Ground-space overlaps and the gap of a qubit chain with a deformed, magnetized cluster state

On an infinite chain with the states |0⟩, |1⟩, Ω has amplitudes ⋯A(s₁)A(s₂)⋯, where
A(0) = [[0,0], [1,1]]
A(1) = [[2/3,−2/9], [0,0]]
In H = Σhᵢ, each h projects 3 adjacent sites on the kernel of their density matrix in Ω. Bound the bulk gap Δ.

All bounds are rounded outwards (lower ones down, upper ones up). Percentages come from the printed bounds.

The entries of A(s₁)A(s₂)A(s₃) give the 3-site states that occur in Ω:
(1,1): −(2/9)|100⟩ − (4/27)|101⟩ − (4/27)|110⟩ + (8/27)|111⟩
(1,2): −(2/9)|100⟩ + (4/81)|101⟩ − (4/27)|110⟩ − (8/81)|111⟩
(2,1): |000⟩ + (2/3)|001⟩ − (2/9)|010⟩ + (4/9)|011⟩
(2,2): |000⟩ − (2/9)|001⟩ − (2/9)|010⟩ − (4/27)|011⟩
They span 4 of 8 dimensions. Products of length 2 span all 2×2 matrices and 3 sites have exactly 4 zero-energy states. So on any longer stretch those differ only by their end indices, and Ω is the infinite chain's only one.

Lower bounds. Let εₘ be the least nonzero level of m consecutive terms with open ends. Terms more than 2 apart commute, so their products are ≥ 0, and ‖h‖ ≤ 1. Squaring the block and adding its translates, as Knabe did, then gives Δ ≥ (mεₘ − 2²)/(m − 2), which no length below makes positive. A semidefinite program also finds a γ for which H² − γH splits into positive m-term pieces and positive distant products, so Δ ≥ γ.
m | largest matrix | εₘ ≥ | unknowns in the program | γ | seconds
3 | 8 | 0.3843 | 24 | 0.308 | 0.03
4 | 16 | 0.3502 | 112 | 0.357 | 0.04
5 | 32 | 0.3437 | 480 | 0.3716 | 0.1
6 | 64 | 0.3461 | 1984 | 0.3754 | 2
7 | 128 | 0.3504 | 8064 | 0.37633 | 89
8 | 256 | 0.3545 | – | not run | 0.1
9 | 512 | 0.3577 | – | not run | 0.7

The transfer map E(X) = ΣA(s)XA(s)ᵀ is [[36,−12,−12,4], [0,0,0,0], [0,0,0,0], [81,81,81,81]]/81 on X₁₁,X₁₂,X₂₁,X₂₂. From x²(81x² − 117x + 32) = 0 its top eigenvalue is λ = (13 + √41)/18, with left eigenvector L = [[1,0.4503], [0.4503,0.6335]] and right R = diag(1, 12.83). The next in modulus is 0.3665, so the correlation length is 0.927.

Inner products of n-site ground states are entries of Eⁿ:
E²: [[180,−12,−12,52], [0,0,0,0], [0,0,0,0], [1053,621,621,765]]/729
E³: [[44/243,76/2187,76/2187,548/6561], [0,0,0,0], [0,0,0,0], [137/81,203/243,203/243,817/729]]
E⁴: [[1076/6561,124/2187,124/2187,1820/19683], [0,0,0,0], [0,0,0,0], [455/243,1903/2187,1903/2187,7901/6561]]
E⁵: [[9764/59049,12076/177147,12076/177147,53444/531441], [0,0,0,0], [0,0,0,0], [13361/6561,2027/2187,2027/2187,25523/19683]]
They fix δ = ‖G_XY G_YZ − G_XYZ‖, where G projects on the zero-energy states of adjacent stretches X, Y, Z. Following Fannes, Nachtergaele and Werner, cover the chain by blocks XY of m terms, s = |X| = |Z| sites apart. Each is at least εₘ(1 − G), and those projectors add up to an operator with gap at least 1 − 2δ. Averaging over the s placements gives Δ ≥ (s/m)εₘ(1 − 2δ):
3+2+3 sites: δ ≤ 0.395, Δ ≥ (3/3)·0.3843·0.21 ≥ 0.0807
3+3+3 sites: δ ≤ 0.142, Δ ≥ (3/4)·0.3502·0.716 ≥ 0.188
4+3+4 sites: δ ≤ 0.126, Δ ≥ (4/5)·0.3437·0.748 ≥ 0.205
4+4+4 sites: δ ≤ 0.0429, Δ ≥ (4/6)·0.3461·0.9142 ≥ 0.210
5+4+5 sites: δ ≤ 0.0406, Δ ≥ (5/7)·0.3504·0.9188 ≥ 0.229
5+5+5 sites: δ ≤ 0.0138, Δ ≥ (5/8)·0.3545·0.9724 ≥ 0.215
6+5+6 sites: δ ≤ 0.0136, Δ ≥ (6/9)·0.3577·0.9728 ≥ 0.231
Nachtergaele's martingale method instead sorts an excitation by the leftmost site Z at which it leaves the ground space. If YZ has n sites and m terms, X is infinite and δ√n < 1, then Δ ≥ εₘ(1 − δ√n)²/m:
∞+4+1 sites: δ ≤ 0.0593, δ√5 ≤ 0.133, Δ ≥ 0.3843·0.867²/3 ≥ 0.0962
∞+5+1 sites: δ ≤ 0.0208, δ√6 ≤ 0.051, Δ ≥ 0.3502·0.949²/4 ≥ 0.0788
∞+6+1 sites: δ ≤ 0.00713, δ√7 ≤ 0.019, Δ ≥ 0.3437·0.981²/5 ≥ 0.0661
∞+7+1 sites: δ ≤ 0.00243, δ√8 ≤ 0.007, Δ ≥ 0.3461·0.993²/6 ≥ 0.0568
∞+8+1 sites: δ ≤ 0.000828, δ√9 ≤ 0.003, Δ ≥ 0.3504·0.997²/7 ≥ 0.0497
∞+9+1 sites: δ ≤ 0.000282, δ√10 ≤ 0.001, Δ ≥ 0.3545·0.999²/8 ≥ 0.0442
∞+10+1 sites: δ ≤ 0.000096, δ√11 ≤ 0.001, Δ ≥ 0.3577·0.999²/9 ≥ 0.0396

One site has density matrix [[0.890,−0.100], [−0.100,0.110]]. A single mode Σₓe^(ikx)(Oₓ − ⟨O⟩)Ω is orthogonal to Ω, so Δ is at most its energy f/S, where f and S are the Fourier sums over all x of ⟨O₀†HOₓ⟩ and of the connected Cₓ = ⟨O₀†Oₓ⟩. Cₓ and S come from unrounded values. Leaving out each O that repeats a bound:
O | ⟨O⟩ | C₀, C₁, C₂ | f | k | S | Δ ≤
|0⟩⟨0| | 0.890 | 0.0976, 0.0332, 0.0113 | 0.0765 | 0 | 0.198 | 0.387
|0⟩⟨1| | −0.100 | 0.0996, 0.0106, 0.0176 | 0.169 − 0.0107 cos k + 0.0288 cos 2k | 0 | 0.174 | 1.08
|1⟩⟨0| | −0.100 | 0.880, 0.0106, 0.0176 | 1.82 + 0.278 cos k + 0.0544 cos 2k | π | 0.886 | 1.81
Optimizing a plane wave of one tensor that replaces the A's on 1, 2, 3, 4, 5, 6 sites (4, 8, 16, 32, 64, 128 parameters, 0.07 s) gives Δ ≤ 0.3789, 0.3774, 0.37695, 0.37685, 0.37682, 0.37682 at k = 0.

So 0.37633 ≤ Δ ≤ 0.37682, a width of 0.13% of the upper bound. Overlapping blocks reach 61% of the upper bound, and the martingale method 26%.